Second-order bounds on the spatial extent of HCCLi

HCCLi is linear, in the order H–C–C′–Li along z. It has C–H = 1.08 Å, C–C′ = 1.23 Å and C′–Li = 1.88 Å. Ĥ is the Coulomb Hamiltonian of 10 electrons (6 more are frozen) in 9 orbitals: 4σ² 5σ² 6σ² 1π⁴ of Hartree–Fock (RHF) in cc-pVDZ, and the span of their 4 most occupied MP2 natural virtuals. Its rounded integrals define a finite-basis problem, not the continuum one. Energies are in Eh, with totals counted from E(RHF) = −83.701 Eh. The Fock levels are 4σ −0.932 (47% on C), 5σ −0.655 (56% on C), 6σ −0.419 (75% on C′), 1π −0.318 (52% on C), 2π 0.378 (51% on C′), 7σ 0.592 and 8σ 0.857 (49% on C). Percentages are uncertified weights of orbitals on atoms and, below, of vectors in excitations i → a of the RHF determinant (only the largest are listed).

ψ is the lowest of 1436 ¹A₁ states (in C₂v), and A is the spatial extent, Σr² over the 10 active electrons, about the centre of nuclear charge (in a₀²). Operators are projected on these states. Enclose ⟨A⟩ in ψ with a width quadratic in the error of the trial states φ: Ritz vectors in the Hartree–Fock determinant's Krylov spaces. A sharp floor under the second level may be used. Bounds are rounded outwards. Widths are taken from the printed bounds; other table entries, intermediate steps and diagnostics use unrounded values.

As exceptions, shares of the width and ratios quoted in the text come from the printed numbers. The bound s on the sine of φ's angle to ψ is rounded up.

The one-electron matrix of A has the rounded eigenvalues 1.62, 2.81, 4.07 (×2), 4.97, 6.92 (×2), 11.63, 15.64. Filling the unrounded ones from either end with 5 pairs gives A₋ = 35 ≤ A ≤ A₊ = 92.2. The second ¹A₁ level (96% 1π → 2π), rounded down, is β = 0.242. A verified Cholesky factorization of Ĥ − β plus a rank-one term proves that only ψ lies below it (this step needs the whole matrix, and is not timed below). Let E and a be the means in φ, r = (Ĥ − E)φ, σ = ‖r‖ and f = (A − a)φ. By Temple and Eckart, the sine of φ's angle to ψ is at most s = σ/√(σ² + (β − E)²).

For x ⊥ φ, subtracting [Ĥ, |x⟩⟨φ| − |φ⟩⟨x|] from A leaves ⟨A⟩ unchanged since ψ is an eigenstate (the hypervirial theorem). In φ, the mean becomes a′ = a − 2⟨r, x⟩ and the spread ρ = ‖f − Kx‖, where K is Ĥ − E projected off φ. Splitting ψ along and across φ then puts ⟨A⟩ between a′ ∓ 2sρ + s²(A∓ − a′ ∓ 2σ‖x‖), and solving Kx ≈ f removes the term linear in s.

Krylov 8 has E = −0.1153 and σ = 0.009721, so s = 0.009721/√(0.009721² + 0.3573²) ≈ 0.0272. It has a = 64.6719, ‖f‖ = 8.142 and ⟨r, f⟩ = −0.00129. On f, K has mean 0.95997 and root mean square 0.99126, so the best multiple is x = (0.95997/0.99126²) f = 0.977 f, with ρ = 8.142×√(1 − (0.95997/0.99126)²) ≈ 2.03. With x minimizing ρ among m vectors f, Kf, …:
m | ms | ρ | ‖x‖ | a′ | 2sρ | lower | upper
0 | – | 8.14 | 0 | 64.6719 | 0.443 | 64.20 | 65.14
1 | 5 | 2.03 | 7.95 | 64.6745 | 0.110 | 64.54 | 64.81
2 | 13 | 0.883 | 8.83 | 64.6744 | 0.0480 | 64.60 | 64.75
4 | 22 | 0.245 | 9.14 | 64.6745 | 0.0133 | 64.639 | 64.709
8 | 34 | 0.0151 | 9.19 | 64.6747 | 0.000822 | 64.651 | 64.696
16 | 50 | 0.000194 | 9.19 | 64.6747 | 1.05×10⁻⁵ | 64.652 | 64.696

At m = 8 the bounds are 64.6747 − 0.000822 − 0.000739×(29.67 + 0.18) and 64.6747 + 0.000822 + 0.000739×(27.53 + 0.18). The two terms in ρ are then 3.7% of the width, against 94% at m = 0. The last x is 69% 6σ → 7σ and 13% 5σ → 8σ, and its largest contributions to a′ − a are 0.0030 (5σ → 8σ), 0.0025 (6σ → 7σ) and −0.0019 (1π → 2π).

Diagonalization gives 64.67469, from which these errors are counted. Each row uses the first m within 15% of its best width (before clipping to A's range), and the last column divides its width by 0.146, the distance from RHF's 64.529 to the uncertified true 64.675 (A₋ or A₊ marks a bound no better than that):
φ | dimension | σ | s | error of a | of the last a′ | width at m = 0 | m used | lower | upper | relative width
RHF | 1 | 0.442 | 0.878 | −0.15 | 0.060 | 57 | 2 | A₋ | A₊ | 390
Krylov 2 | 2 | 0.191 | 0.492 | −0.11 | 0.0054 | 31 | 4 | 56 | 73 | 120
Krylov 4 | 4 | 0.0587 | 0.163 | −0.063 | −0.00014 | 6.9 | 8 | 63.8 | 65.5 | 12
Krylov 6 | 6 | 0.0247 | 0.0691 | −0.027 | 0.00019 | 2.7 | 8 | 64.52 | 64.82 | 2.1
Krylov 8 | 8 | 0.00972 | 0.0272 | −0.0028 | 2.2×10⁻⁵ | 0.94 | 8 | 64.651 | 64.696 | 0.31
Krylov 12 | 12 | 0.000606 | 0.00170 | 0.0019 | −1.3×10⁻⁷ | 0.057 | 16 | 64.67460 | 64.67477 | 0.0012

From Krylov 2 to Krylov 12, s falls 290-fold, the plain width 540-fold and the corrected one 100000-fold. The RHF value, 64.529104, is first excluded by Krylov 8, and Krylov 12 proves that correlation in this space raises ⟨A⟩ by 0.14549 to 0.14567 a₀². Of the uncertified shift, 0.146, changes of occupation (chiefly 6σ −0.022, 1π −0.118, 2π +0.125, 7σ +0.015 and 8σ +0.020) supply −0.052. The other 0.198 is off-diagonal, A_pq times the density matrix, with its largest terms from 6σ–7σ (2×4.82×0.0217 ≈ 0.21) and 5σ–8σ (2×3.30×(−0.00683) ≈ −0.045).

Changing C′–Li from 1.88 Å, with new orbitals, Krylov 12 gives:
C′–Li | RHF | range | s | m | ρ | a′ | lower | upper
1.60 Å | 62.13 | [36.9, 86.6] | 0.0015 | 16 | 0.00013 | 62.15186 | 62.15181 | 62.15192
2.20 Å | 67.46 | [34.8, 98.9] | 0.0020 | 16 | 0.00024 | 67.64988 | 67.64976 | 67.65000
2.50 Å | 70.36 | [35, 105.9] | 0.0022 | 16 | 0.00030 | 70.63069 | 70.63052 | 70.63086
3.00 Å | 75.44 | [36, 118.5] | 0.0033 | 16 | 0.00051 | 75.93924 | 75.93881 | 75.93970

So ⟨A⟩ rises at each step from 1.60 Å to 3.00 Å.